Ground-state conditions on ⟨Z⟩ for the spin-1/2 XY model in a field on a bond-depleted checkerboard lattice, J = (1, 1), h = 1.2

Spins 1/2 with Pauli matrices X, Y, Z sit on an infinite checkerboard lattice with 1/2 of its bonds removed. Its 2D cell has two sites (A1, A2), and A1(0,1) is A1 shifted by (0,1) cells. Each cell's three bonds form two symmetry classes:
class 1, J₁ = 1: A1–A2 (making dimers)
class 2, J₂ = 1: A1–A1(0,1), A2–A2(1,0) (making chains)
H = Σ J (XᵢXⱼ + YᵢYⱼ) − h Σ Zᵢ counts each bond once, with h = 1.2. Bound m, the mean of ⟨Z⟩ over the sites, from both sides, for every periodic state that has the least energy per site, e.

Bounds and ranges are rounded outwards (lower ends down, upper ends up), and a tiny safety margin can shift even round values. Widths and percentages come from the printed numbers.

Let t₁, t₂ be the means of ⟨XX + YY⟩ over each class and m that of ⟨Z⟩ over the sites. Then e = 0.5 t₁ + t₂ − 1.2 m. Averaged over spin rotations about z, a bond has ⟨XX⟩ = ⟨YY⟩ = t/2. A ground state is stationary, ⟨[H, O]⟩ = 0 for any local O. It is also stable, ⟨P†[H, P]⟩ ≥ 0, as no local operator P can lower its energy (Bratteli–Kishimoto–Robinson). Both conditions are linear in the state, so they survive averaging over symmetries.

Call A1 site 0 and its neighbours A2, A1(0,1), A1(0,−1) sites 1 to 3. Then
  [H, X₀]/2i = −1.2 Y₀ − Z₀Y₁ − Z₀Y₂ − Z₀Y₃
  [H, Y₀]/2i = 1.2 X₀ + Z₀X₁ + Z₀X₂ + Z₀X₃
For P = aX₀ + ibY₀, stability reads a²(1.2 m − 0.5 t₁ − t₂) + 2ab(−1.2) + b²(1.2 m − 0.5 t₁ − t₂) ≥ 0 for all real a and b. In particular a = ±b gives 2.4 m − t₁ − 2t₂ − 2.4 ≥ 0 and 2.4 m − t₁ − 2t₂ + 2.4 ≥ 0.

Any state bounds e from above. These repeat a unit along the given cell vectors, perhaps with commuting or disjoint gates on top, so that interval arithmetic can evaluate them on the infinite lattice.
optimized unit | repeated by | e ≤
four unentangled spins | (1,1) (1,−1) | −1.74 + 10⁻⁶
four spins with 6 commuting gates exp(−iθSᶻSᶻ), one a bond, in local axes | (1,1) (1,−1) | −1.8616
one 16-site cluster | (2,−2) (1,3) | −1.8454
one 16-site cluster joined by four 4-site gates | (2,−2) (1,3) | −1.8812

The matrix ⟨P†Q⟩ over any list of operators is positive semidefinite in every state. A ground state averaged over symmetries keeps its energy, so entries can be equated under translations and 2 point operations, and many vanish or coincide by spin symmetries and time reversal. Optimizing over the remaining entries, or moments, is a semidefinite program, whose dual certificate is verified in interval arithmetic. The list is centred on A1, with 1 included, and reach is the sum of an operator's sites' distances from the centre, in bonds. This positivity uses X, Y, Z to reach 3 (66); H's own bond strings to reach 3 (18); other Pauli strings on bonds to reach 3 (63); products of spins two steps apart to reach 2 (81). Stability uses X, Y, Z to reach 2 (30); bond strings to reach 1 (27). The equations come from those short products O of two listed operators whose commutator needs no new moment. Each row minimizes and maximizes m, and also e where no trial energy is assumed.
row | constraints | moments | equations | m | width, of the possible 2 | e | seconds for m
1 | positivity, and e at most the unentangled state's | 1323 | 0 | −0.033 to 0.655 | 34% | ≥ −1.9523 | 3
2 | positivity, and e at most the best trial state's | 1323 | 0 | 0.103 to 0.501 | 20% | ≥ −1.9523 | 3
3 | positivity and stationarity, with no trial state | 1323 | 67 | −1.000 to 1.000 | 100% | −1.9516 to 1.9516 | 2
4 | row 3, and stability for P on one site | 1323 | 67 | −0.314 to 1.000 | 66% | −1.9516 to −1.1999 | 3
5 | row 3, and stability for sums of one-site operators | 1323 | 67 | −0.078 to 0.777 | 43% | −1.9516 to −1.1999 | 4
6 | row 5, with bond strings in those sums | 1323 | 67 | 0.020 to 0.736 | 36% | −1.9516 to −1.2004 | 4
7 | row 6 without stationarity | 1323 | 0 | 0.008 to 0.736 | 36% | −1.9523 to −1.2003 | 3
8 | row 6, and e at most the best trial state's | 1323 | 67 | 0.162 to 0.476 | 16% | ≥ −1.9516 | 4
9 | row 8 with longer lists | 3574 | 238 | 0.192 to 0.435 | 12% | ≥ −1.9383 | 63

A row inherits any bound of a row whose constraints it includes, where that is tighter than its own solve gave. Row 9 takes H's own bond strings to reach 5 (42); three-spin products on connected triples to reach 3 (243) for positivity and X, Y, Z to reach 3 (66) for stability. The trial energy alone (row 2) leaves a window of 0.398, stability and stationarity alone (row 6) leave 0.716, and together (row 8) they leave 0.314. With no wavefunction at all, the conditions prove e ≤ −1.2004, which is weaker than even the unentangled state.

The rows' certificates aren't printed. Row 9 gives the best lower bound on e, and a trial state the best upper one. So −1.9383 ≤ e ≤ −1.8812, which is 0.1412 to 0.1983 below the unentangled state's −1.74. Diagonalizing 16 sites with periods (2,2) (2,−2) gives an uncertified −1.9272.
The result is 0.192 ≤ m ≤ 0.435, from row 9. The unentangled state has 0.400, and the best trial state has 0.322. Row 8 also bounds other symmetry-averaged means:
mean | proved range
t₁ | −1.258 to −0.757
t₂ | −1.196 to −0.847
XX on A1–A2(−1,0) (2 steps apart) | 0.287 to 0.490
XX on A1–A2(1,0) (2 steps apart) | 0.287 to 0.490
XX on A1–A2(−1,−1) (3 steps apart) | −0.564 to −0.094
XX on A1–A1(1,0) (3 steps apart) | −0.541 to −0.088

At other fields, row 6 needs no trial state to give:
h | m | e | width of e's range, relative to its lower end
0.45 | −0.221 to 0.506 | −1.8007 to −0.6935 | 61%
0.7 | −0.142 to 0.591 | −1.8346 to −0.8056 | 56%
0.95 | −0.065 to 0.671 | −1.8850 to −0.9690 | 49%
1.45 | 0.124 to 0.794 | −2.0352 to −1.4499 | 29%
1.7 | 0.234 to 0.854 | −2.1367 to −1.6999 | 20%
2.2 | 0.458 to 0.990 | −2.3980 to −2.1999 | 8.3%